The equation of state of the extended Hubbard model on the plaquette ladder

Spin-½ electrons move on an infinite one-dimensional lattice with sites A, B, C and D in each cell. Each cell's bonds, with the far end's cell offset in brackets, are of three types:
  α (in plaquettes): A–B, C–D, with t = 1, V = −0.5
  β (in plaquettes): A–C, B–D, with t = 1, V = −0.5
  γ (between plaquettes): B–A(1), D–C(1), with t = 0.8, V = −0.4
Each site has three bonds.

  H = Σ_bonds [−t T_ij + V n_i n_j] + Σ_sites U d_i,

with T_ij = Σ_σ (c†_iσ c_jσ + h.c.), n_i = n_i↑ + n_i↓ and d_i = n_i↑ n_i↓. Here U = 2. Let e(n) be the ground-state energy per site at n electrons per site. What do bounds on it prove about the chemical potential, the charge gap at n = 1/4 and phase separation?

Bounds are rounded outwards (lower ones down, upper ones up), and the lines' intercepts down; a tiny safety margin can shift even round values. Percentages come from the printed numbers.

Lower bounds come from Anderson's argument. In a symmetry-averaged state equivalent terms have equal means, so one cell of H − μ Σ n_i has the same mean as any cluster operator h with the same total coefficient for each type of term. That mean is at least the lowest level of h over all particle numbers. All sites are equivalent. The coefficients are optimized on the sites A0 B0 D0 A1, and then on A0 B0 C0 D0 A1 B1 C1 D1, there with T_ij and S_i·S_j allowed on further pairs (S_i the spin at i), in 3 s a point. Sites are named by position, so B1 is site B of cell 1. Upper bounds are from matrix-product states of bond dimension up to 56. The gap between the two is given relative to the energy that the upper bound gains over uncorrelated sites, filled at random so as to minimize just the on-site terms.

At n = 1/4, with sites numbered from 1 as listed, the coefficients on four sites, at μ = −2.8, round to
  h = −2 T_12 − 2 T_23 − 1.6 T_24 + 1.98 d_1 + 2.03 d_2 + 2 d_3 + 1.99 d_4 − n_1 n_2 − n_2 n_3 − 0.8 n_2 n_4 + 2 n_1 + 5.6 n_2 + 2 n_3 + 1.6 n_4.
With 0, 1, 2, … electrons the lowest levels are about 0.000, 0.000, 0.00005, 1.53, 3.34, 6.05, 8.73, 13.94, 19.20. The proved minimum gives e ≥ [−0.0001 − 2.8]/4 ≥ −0.701.

The table's other lower bounds, including all those on 8 sites, come from separate certificates that are not shown. Unless stated otherwise, what follows uses the better lower bound in each row. Each certificate holds at every density, as a line of slope μ below e(n).
n | lower bound, 4 sites | lower bound, 8 sites | upper bound | uncorrelated sites | gap | the better bound's line
1/8 | −0.351 | −0.351 | −0.344 | −0.011 | 2.1% | −0.001 − 2.8n
1/4 | −0.701 | −0.699 | −0.657 | −0.044 | 6.9% | −0.164 − 2.141n
1/2 | −1.395 | −1.168 | −1.114 | −0.175 | 5.8% | −0.36 − 1.616n
3/4 | −1.663 | −1.447 | −1.365 | −0.394 | 8.4% | −0.619 − 1.104n
1 | −1.825 | −1.618 | −1.543 | −0.700 | 8.9% | −1.239 − 0.379n
5/4 | −1.863 | −1.647 | −1.565 | −0.594 | 8.4% | −1.892 + 0.196n
3/2 | −1.795 | −1.568 | −1.514 | −0.575 | 5.8% | −2.624 + 0.704n
13/8 | −1.548 | −1.449 | −1.417 | −0.598 | 3.9% | −3.18 + 1.065n
7/4 | −1.301 | −1.299 | −1.257 | −0.644 | 6.9% | −3.662 + 1.35n
Exactly, e(0) = 0 and e(2) = −0.8.

Since e is convex, its slopes on either side of n lie between those of any chords to a lower and a higher density. The best chords give:
  n = 1/8: μ ≥ (−0.351 − 0)/0.125 ≥ −2.81 and μ ≤ (−0.657 + 0.351)/0.125 ≤ −2.44
  n = 1/4: μ ≥ (−0.699 − 0)/0.25 ≥ −2.80 and μ ≤ (−1.114 + 0.699)/0.25 ≤ −1.66
  n = 1/2: μ ≥ (−1.168 + 0.657)/0.25 ≥ −2.05 and μ ≤ (−1.365 + 1.168)/0.25 ≤ −0.78
  n = 3/4: μ ≥ (−1.447 + 1.114)/0.25 ≥ −1.34 and μ ≤ (−1.543 + 1.447)/0.25 ≤ −0.38
  n = 1: μ ≥ (−1.618 + 1.114)/0.5 ≥ −1.01 and μ ≤ (−1.514 + 1.618)/0.5 ≤ 0.21
  n = 5/4: μ ≥ (−1.647 + 1.543)/0.25 ≥ −0.42 and μ ≤ (−1.514 + 1.647)/0.25 ≤ 0.54
  n = 3/2: μ ≥ (−1.568 + 1.565)/0.25 ≥ −0.02 and μ ≤ (−1.417 + 1.568)/0.125 ≤ 1.21
  n = 13/8: μ ≥ (−1.449 + 1.514)/0.125 ≥ 0.52 and μ ≤ (−1.257 + 1.449)/0.125 ≤ 1.54
  n = 7/4: μ ≥ (−1.299 + 1.417)/0.125 ≥ 0.94 and μ ≤ (−0.8 + 1.299)/0.25 ≤ 2.00
The charge gap at n = 1/4, the jump of the slope, is at most −1.66 + 2.80 = 1.14. Chords cannot show that it is positive.

If two densities coexist, e is linear between them. That rules out these pairs, and any that enclose them:
  1/8 and 1/2: mixed with weights 2/3 and 1/3, they have energy at least −0.624, but e(1/4) ≤ −0.657;
  1/4 and 3/4: mixed with weights 1/2 and 1/2, they have energy at least −1.073, but e(1/2) ≤ −1.114;
  1/2 and 5/4: mixed with weights 1/3 and 2/3, they have energy at least −1.488, but e(1) ≤ −1.543;
  3/4 and 3/2: mixed with weights 2/3 and 1/3, they have energy at least −1.488, but e(1) ≤ −1.543;
  1 and 13/8: mixed with weights 1/5 and 4/5, they have energy at least −1.483, but e(3/2) ≤ −1.514;
  5/4 and 7/4: mixed with weights 1/2 and 1/2, they have energy at least −1.473, but e(3/2) ≤ −1.514;
  13/8 and 2: mixed with weights 2/3 and 1/3, they have energy at least −1.233, but e(7/4) ≤ −1.257.

At a given μ the density minimizes e − μn. A line a + sn and a trial value Φ of e − μn then require a + (s − μ)n ≤ Φ.
  At μ = −2 the state with n = 1/4 reaches −0.157, so n ≥ (−0.157 + 0.001)/(−2.8 + 2) ≥ 0.19 and n ≤ (−0.157 + 0.619)/(−1.104 + 2) ≤ 0.52.
  At μ = −1 the state with n = 3/4 reaches −0.615, so n ≥ (−0.615 + 0.360)/(−1.616 + 1) ≥ 0.41 and n ≤ (−0.615 + 1.239)/(−0.379 + 1) ≤ 1.01.
  At μ = −0.5 the state with n = 1 reaches −1.043, so n ≥ (−1.043 + 0.619)/(−1.104 + 0.5) ≥ 0.70 and n ≤ (−1.043 + 1.892)/(0.196 + 0.5) ≤ 1.22.
  At μ = 0.5 the state with n = 3/2 reaches −2.264, so n ≥ (−2.264 + 1.892)/(0.196 − 0.5) ≥ 1.22 and n ≤ (−2.264 + 3.180)/(1.065 − 0.5) ≤ 1.63.